Ground-state bootstrap of a Kerr oscillator with two- and four-photon driving

A bosonic mode a has, with no cut-off on the number of quanta,
  H = a†²a² + 0.5(a†² + a²) − 0.25(a†⁴ + a⁴).
Bound its lowest eigenvalue E₀ on both sides.

Bounds, including derived ones, are rounded outwards (lower ones down, upper ones up). Widths and growth factors come from the printed numbers, and keep two significant digits.

Means are taken in a ground state, averaged over a → −a and complex conjugation, so they are real. The equation of motion is
  [a, H] = −a†³ + 2a†a² + a†
For y(m, n) = ⟨a†ᵐaⁿ⟩, stationarity is the recursion
  n y(m + 3, n − 1) + 2(m − n) y(m + 1, n + 1) − m y(m − 1, n + 3) + 1.5n(n − 1) y(m + 2, n − 2) − n y(m + 1, n − 1) + (m − n)(m + n − 1) y(m, n) + m y(m − 1, n + 1) − 1.5m(m − 1) y(m − 2, n + 2) + n(n − 2)(n − 1) y(m + 1, n − 3) − 0.5n(n − 1) y(m, n − 2) + 0.5m(m − 1) y(m − 2, n) − m(m − 2)(m − 1) y(m − 3, n + 1) + 0.25n(n − 3)(n − 2)(n − 1) y(m, n − 4) − 0.25m(m − 3)(m − 2)(m − 1) y(m − 4, n) = 0
Some of its first cases, as ⟨[O, H]⟩ = 0, are
  O = a²: 2⟨a†a³⟩ − ⟨a²⟩ + 2⟨a†a⟩ + 1 = 0
  O = a†a³: ⟨a⁶⟩ + ⟨a†²a⁴⟩ − ⟨a⁴⟩ − 3⟨a†a³⟩ + 3⟨a†²a²⟩ − 6⟨a²⟩ + 3⟨a†a⟩ = 0
  O = a⁴: 8⟨a†a⁵⟩ − 4⟨a†³a³⟩ + 12⟨a⁴⟩ + 4⟨a†a³⟩ − 18⟨a†²a²⟩ + 6⟨a²⟩ − 24⟨a†a⟩ − 6 = 0
  O = a†a⁵: ⟨a⁸⟩ + 8⟨a†²a⁶⟩ − 5⟨a†⁴a⁴⟩ − ⟨a⁶⟩ + 20⟨a†a⁵⟩ + 5⟨a†²a⁴⟩ − 30⟨a†³a³⟩ + 10⟨a†a³⟩ − 60⟨a†²a²⟩ − 30⟨a†a⟩ = 0
No operator lowers the ground energy, so ⟨O†[H, O]⟩ ≥ 0:
  O = a: ⟨a⁴⟩ − 2⟨a†²a²⟩ − ⟨a²⟩ ≥ 0
  O = a†: −⟨a⁴⟩ + 2⟨a†²a²⟩ + ⟨a²⟩ + 4⟨a†a⟩ ≥ 0
  O = a†a: 4⟨a⁴⟩ − 2⟨a²⟩ ≥ 0
  O = a²: 2⟨a†a⁵⟩ − 4⟨a†³a³⟩ + 3⟨a⁴⟩ − 2⟨a†a³⟩ − 2⟨a†²a²⟩ − ⟨a²⟩ ≥ 0
  O = a†²: −2⟨a†a⁵⟩ + 4⟨a†³a³⟩ − 7⟨a⁴⟩ + 2⟨a†a³⟩ + 26⟨a†²a²⟩ + 5⟨a²⟩ + 32⟨a†a⟩ + 4 ≥ 0

For a short certificate, H equals −1.07 + v†Gv, where the positive pivots of G's Gaussian elimination show that it is a sum of squares:
  v = (a², a†a, a†², 1), G = [0.706, −0.0874, −0.25, 0.618; −0.0874, 0.187, 0.0874, −0.3075; −0.25, 0.0874, 0.107, −0.2928; 0.618, −0.3075, −0.2928, 0.856], pivots ≈ 0.71, 0.18, 3.9×10⁻⁴, 0.012
So E₀ ≥ −1.07.

By themselves, squares O†O with O above degree 2 add nothing, since their leading terms can't cancel. They count in the rows that impose both ⟨O†O⟩ ≥ 0 and ⟨O†[H, O]⟩ ≥ 0. The table has the least and greatest ⟨H⟩ that the constraints allow, for all O up to a degree, from exactly checked semidefinite duals. The width between them is relative to 0.504, the best upper bound's gain over the best coherent state, whose energy is about −0.5.

constraints | free moments | lower | upper | width | seconds
squares only | 5 | −1.054 | none | — | 0.01
both, degree 2 | 6 | −1.054 | −0.160 | 1.8 | 0.02
both, degree 3 | 8 | −1.043 | −0.852 | 0.38 | 0.04
both, degree 4 | 10 | −1.00452 | −0.873 | 0.26 | 0.05
both, degree 5 | 12 | −1.004269361 | −0.971 | 0.066 | 0.08
both, degree 6 | 14 | −1.004269360 | −1.004269348 | 2.4×10⁻⁸ | 0.2

A trial state with 70 oscillator states gives E₀ ≤ −1.004269359. With constraints left out at degree 5, and a looser tolerance that alone can cost up to 6×10⁻⁹, each bound's distance from the opposite end of the best interval, [−1.004269360, −1.004269359], grows by the factor in brackets:

restriction | lower | upper
O above degree 2 only annihilates | −1.054 (×2.5×10⁷) | −0.308 (×21)
O above degree 2 has at most one creation operator | −1.053 (×2.4×10⁷) | −0.317 (×21)
⟨O†[H, O]⟩ ≥ 0 only to degree 4, stationarity kept | −1.004269362 (×1.5) | −0.931 (×2.2)
⟨O†O⟩ only to degree 4 | −1.0042791 (×4900) | −0.937 (×2.0)

With ⟨H⟩ at most the trial state's energy, the constraints bound other means, beside uncertified values.

mean of | certified at degree 5 | an optimum with squares only
a†a | [1.42307, 1.42308] | 1.64
a†²a² | [1.94364, 1.94365] | 2.02
a†² + a² | [−2.28828, −2.28827] | −2.08

The best coherent state, rounded to a = −i, gives E₀ ≤ −0.500. On the Fock states |1⟩, |3⟩, |5⟩, |7⟩, |9⟩,
  H = [0, 0.5√6, −0.5√30, 0, 0; 0.5√6, 6, √5, −0.5√210, 0; −0.5√30, √5, 20, 0.5√42, −3√21; 0, −0.5√210, 0.5√42, 42, 3√2; 0, 0, −3√21, 3√2, 72],
and the vector (1, −0.32, 0.2, −0.07, 0.04) gives E₀ ≤ −0.948. The ratio ⟨a†²a²⟩/⟨a†a⟩² is in [0.9597, 0.9598], so the number distribution is narrower than Poisson's.